Torsional levels of fluoro(dichlorofluoromethyl)silane

Let φ be the F–C–Si–F dihedral angle of fluoro(dichlorofluoromethyl)silane (SMILES F[SiH2]C(F)(Cl)Cl). In cm⁻¹, on 2π-periodic functions,

H = −(d/dφ)F(d/dφ) + V, F = 0.573 − 0.003 cos φ − 0.023 cos 2φ,
V = 653 − 53 cos φ + 95 cos 2φ + 572 cos 3φ + 2 cos 4φ − 8 cos 5φ.

V was fitted to MP2/def2-TZVP energies along a relaxed scan (rms error 10 cm⁻¹), and F to the inverse reduced moment of inertia; the rounded numbers define H. Let E₀ < E₁ < … be the levels whose states are even in φ. Bound the ground level E₀ and the spacings above it, and find what they prove about the shape of fluoro(dichlorofluoromethyl)silane. All claims are about this model, not about experiment.

Bounds, including derived ones, the tabulated min U and any figure marked "at least" or "at most", are rounded outwards (lower ones down, upper ones up). Percentages come from the printed numbers.

Between 0° and 180°, V peaks at 0° (1261.0) and 122° (1209.8). The well at 62° has V = 0.049 and V″ = 5499.17, so its harmonic quantum is √(2·0.584114·5499.17) = 80.152 and its harmonic ground level 40.125. The well at 180° has V = 239.000 and V″ = 4483.00, so its harmonic quantum is √(2·0.553000·4483.00) = 70.414 and its harmonic ground level 274.207.

For any S(φ), Barta's inequality with exp S gives E₀ ≥ min U, where U = V − (FS′)′ − FS′². A cosine series S makes U a polynomial in cos φ, whose minimum is checked by Sturm's theorem.

S = 24.4 cos φ − 12.7 cos 2φ gives U ≈ 293.2 + 317.8 cos φ + 246.9 cos 2φ + 208.1 cos 3φ + 185.5 cos 4φ − 1.4 cos 5φ − 3.7 cos 6φ, with the minima 22.9 at 61° and 22.9 at 140°.

S = 3.066 cos φ − 2.54 cos 2φ − 6.74 cos 3φ gives a U with the minima 39.157 at 57°, 39.157 at 67° and 265 at 180°.

S = 21.664 cos φ − 14.459 cos 2φ − 1.93 cos 3φ − 1.307 cos 4φ gives a U with the minima 39.367 at 57°, 39.373 at 67° and 39.596 at 151°.

cosines in S | best min U found | distance to the upper bound 39.769902, relative to the zero-point energy 39.7 | time
1 | 0.0 | 100% | 60 ms
2 | 22.8 | 43% | 100 ms
3 | 39.15 | 1.6% | 100 ms
4 | 39.36 | 1.0% | 200 ms
6 | 39.751 | 0.048% | 300 ms
8 | 39.7686 | 0.0033% | 600 ms
12 | 39.769858 | 0.00011% | 1.3 s

Excited levels need another argument. Keep cos mφ for m ≤ M. Within the omitted waves H ≥ 0.547m², and only the first 5 of them couple back, so a finite matrix bounds every level from below. That floor passes E₄ only from m ≈ √(273.9/0.547) = 22.4. The upper ends are Ritz values, and the results after this table use M = 56. Rows that would repeat the one above are left out.

M | E₀ | E₄ | time
8 | [−119, 80] | [92, 704] | 10 ms
16 | [−11, 42] | [152, 357] | 10 ms
24 | [39.736, 39.783] | [225, 281] | 20 ms
32 | [39.769862, 39.769935] | [273.933982, 273.934024] | 30 ms
40 | [39.769901, 39.769902] | [273.934012, 273.934013] | 40 ms

In this table Barta's bound with 4 cosines is passed at M = 24. The lowest harmonic level, 40.125, is too high by at least 0.35.

With E₁ in [118.5391, 118.5392], the spacing E₁ − E₀ is 78.769 to 78.770. The same truncation works in the other sector, where the bounds are subtracted before rounding. Among sin mφ, the lowest level is at most 3×10⁻⁹ above E₀. E₀ is about 1170.0 below the lowest peak, at 122°.

Which levels belong to the well at 180°? A Ritz vector's residual, over the certified distance to the neighbouring levels, bounds the error in any probability (Davis–Kahan), here by 3×10⁻⁵. The weights from 122° to 180°, with its symmetric images, are:

level | energy | weight
E₀ | [39.769901, 39.769902] | ≤ 0.001
E₁ | [118.5391, 118.5392] | ≤ 0.001
E₂ | [195.8976, 195.8977] | ≤ 0.001
E₃ | [271.8097, 271.8098] | ≤ 0.001
E₄ | [273.934012, 273.934013] | ≥ 0.999

So E₄ is the first of these levels to lie mostly in that range, and it is below the well's rim, 1209.8. That conformer of fluoro(dichlorofluoromethyl)silane is 234.16 to 234.17 cm⁻¹ above the ground level. Against the well at 62°, the minima alone would say 238.95, and the harmonic levels 234.08.

Gaps and ratios use the printed bounds unless stated. Intermediate decimals and uncertified values are each rounded from full precision.